Is there a gap in a weighted Motzkin chain?

Each site of an infinite chain has the states |0⟩, |u⟩, |d⟩, and H = Σhᵢ, where hᵢ acts on 2 consecutive sites as P₁ + P₂ + P₃ + P₄, with orthogonal projectors on
P₁: |0u⟩ − |u0⟩
P₂: |d0⟩ − |0d⟩
P₃: |00⟩ − 4|ud⟩
P₄: |du⟩
Bound Δ, the infimum of the positive spectrum over all finite defects and domain walls between zero-energy states.

Lower bounds on the levels εₘ are rounded down.

The moves conserve the count N(u) − N(d). Up to period 3, the repeating patterns on which no term acts are u and d.

On 3 sites, h₁+h₂ splits the strings on which it acts into connected classes:
000 0ud u0d ud0: [[4,−8,0,−8], [−8,49,−17,0], [0,−17,34,−17], [−8,0,−17,49]]/34, eigenvalues 0, 19/34, 49/34, 2
00u 0u0 u00 uud udu (and 1 more with this spectrum): [[19,−17,0,0,−8], [−17,34,−17,0,0], [0,−17,19,−8,0], [0,0,−8,32,0], [−8,0,0,0,66]]/34, characteristic polynomial (x − 1)(1156x⁴ − 4624x³ + 5491x² − 1734x + 16), eigenvalues 0.00951, 0.481, 1, 1.52, …
0uu u0u uu0 (and 1 more with this spectrum): [[1,−1,0], [−1,2,−1], [0,−1,1]]/2, eigenvalues 0, 1/2, 3/2
0du d0u du0: [[3,−1,0], [−1,2,−1], [0,−1,3]]/2, eigenvalues 1/2, 3/2, 2
duu (and 1 more with this spectrum): 1

Lower bounds. Let εₘ be the least nonzero level of m consecutive terms with open ends. Terms more than 1 apart commute, so their products are ≥ 0, and ‖h‖ ≤ 1. Squaring the block and adding its translates, as Knabe did, then gives Δ ≥ (mεₘ − 1)/(m − 1), which no length below makes positive. A semidefinite program also looks for a γ for which H² − γH splits into positive m-term pieces and positive distant products, so Δ ≥ γ.
m | largest matrix | εₘ ≥ | in the class of | unknowns in the program | γ | seconds
2 | 5 | 0.00951 | 00u | 4 | fails (≈ −0.97) | 0.02
3 | 12 | 0.00182 | 0000 | 50 | fails (≈ −0.094) | 0.03
4 | 30 | 0.00563 | 00000 | 371 | none | 0.09
5 | 76 | 0.00770 | 00uuuu | – | not run | 0.03
6 | 196 | 0.00685 | 00uuuuu | – | not run | 0.1

Upper bounds. H maps a finite defect in such patterns only to other shapes and positions of it, and any positive level among these is at least Δ (z is the Bloch phase per step, tried at ±1). A search of hundreds of defects for low levels gave these examples:
- …ddd uuu… cannot move. On it H = 1.
- …uuu 0 uuu… only hops, in steps of 1. On it 2H = 2 − z − z⁻¹. Its rank is 0 at z = 1 but 1 at z = −1. So a band rises continuously from zero, as about 0.50 times the squared change in wave number.

Hence Δ = 0, and no block of any length could give a positive bound.